How strongly can an electron–hole liquid bind?

Electrons of charge −1 and principal masses 1, 1 and 2 neutralize holes of charge 1 and mass 50, in three dimensions, with Coulomb forces, in Hartree units. Both are fermions, whose numbers of flavours (spins and valleys, electrons first) are (1, 2), (1, 4), (4, 1), (4, 2) or (4, 8). We bound e, the least energy per hole over all numbers of particles.

The ratios of lower to upper bounds come from the printed numbers, and are rounded up.

Freeze one species, and let the other, with ν flavours and density ρ, move among them. By the Lieb–Thirring inequality its kinetic energy is at least K∫ρ^(5/3), with K = 0.3(6π²/(1.456ν))^(2/3)/m, where the geometric mean mass m is 1.26 for electrons and 50 for holes. Each step is rounded to the safe side.

Baxter's inequality bounds the whole Coulomb energy by −pΣ1/Dᵢ, Dᵢ being a moving particle's distance to the nearest frozen one, and p = 3. Add and subtract μ for each moving particle. Minimizing over ρ, the well (p/r − μ)₊ around each frozen particle costs at most w/√μ, with w = (π²/2)(0.6/K)^(3/2)p³. So e ≥ −μ − w/√μ.

Flavours | (1, 2) | (1, 4) | (4, 1) | (4, 2) | (4, 8)
electrons move: K | 2.815 | 2.815 | 1.117 | 1.117 | 1.117
w | 13.12 | 13.12 | 52.46 | 52.46 | 52.46
best μ | 3.50 | 3.50 | 8.83 | 8.83 | 8.83
e ≥ | −10.6 | −10.6 | −26.5 | −26.5 | −26.5
holes move: K | 0.04470 | 0.02816 | 0.07095 | 0.04470 | 0.01773
w | 6553 | 13105 | 3277 | 6553 | 26230
best μ | 221 | 350 | 139 | 221 | 556
e ≥ | −662 | −1051 | −417 | −662 | −1669

Thomas–Fermi theory keeps the screening. By Teller's theorem its molecules lie above their separate atoms. For an atom of charge z, any screened potential zχ(br)/r with χ(0) = 1 gives E ≥ −1.6π(0.6/K)^(3/2)z^(5/2)I/√b − z²bJ/2, with I = ∫χ^(5/2)dy/√y and J = ∫χ′²dy. The best b turns that into −cz^(7/3)/K.

χ(y) | I, a Beta function | J | c ≤
(1 − y)⁵, cut at 1 | B(1/2, 27/2) = 0.4869 | 25/9 | 2.298
(1 − y)⁸, cut at 1 | B(1/2, 21) = 0.3891 | 64/15 | 2.283
(1 + y)^(−11/2) | B(1/2, 53/4) = 0.4915 | 121/48 | 2.239
(1 + y)^(−6) | B(1/2, 29/2) = 0.4695 | 36/13 | 2.241

By the Lieb–Oxford inequality, exchange and correlation gain at most 1.64∫ρ^(4/3). A share x of the kinetic energy caps that at 1.64²/(4xK) for each moving particle. So e ≥ −a/(1 − x) − s/x, which at best is −(√a + √s)², with the atoms' a = 2.239/K and s = 0.6724/K. Finally, split H = (T₁ + θV) + (T₂ + (1 − θ)V) to use both kinetic energies. Bounds −A and −B go with the coupling's square, so e ≥ −θ²A − (1 − θ)²B, or −AB/(A + B) at best.

Flavours | (1, 2) | (1, 4) | (4, 1) | (4, 2) | (4, 8)
electrons move: a | 0.7954 | 0.7954 | 2.005 | 2.005 | 2.005
s | 0.2389 | 0.2389 | 0.6020 | 0.6020 | 0.6020
e ≥ | −1.91 | −1.91 | −4.81 | −4.81 | −4.81
holes move: a | 50.09 | 79.51 | 31.56 | 50.09 | 126.3
s | 15.05 | 23.88 | 9.478 | 15.05 | 37.93
e ≥ | −121 | −191 | −75.7 | −121 | −303
electrons' θ, by Teller | 0.98 | 0.990 | 0.94 | 0.96 | 0.98
e ≥, both, by Baxter | −10.5 | −10.5 | −25.0 | −25.5 | −26.1
e ≥, both, by Teller | −1.89 | −1.90 | −4.53 | −4.63 | −4.74

From above, distant excitons with a spherical 1s orbital and the direction-averaged reduced mass 75/64 give e ≤ −0.5859. Fermi seas at hole density n give tn^(2/3) − un^(1/3), or −u²/(4t) at best.

Flavours | (1, 2) | (1, 4) | (4, 1) | (4, 2) | (4, 8)
t, kinetic | 3.675 | 3.654 | 1.527 | 1.494 | 1.459
u, exchange | 1.659 | 1.506 | 1.510 | 1.318 | 1.045
e ≤, seas | −0.187 | −0.155 | −0.373 | −0.290 | −0.187
best lower/best upper | 3.23 | 3.25 | 7.74 | 7.91 | 8.10

So the matter is stable, and its binding is known to within a factor that runs from 3.23 to 8.10.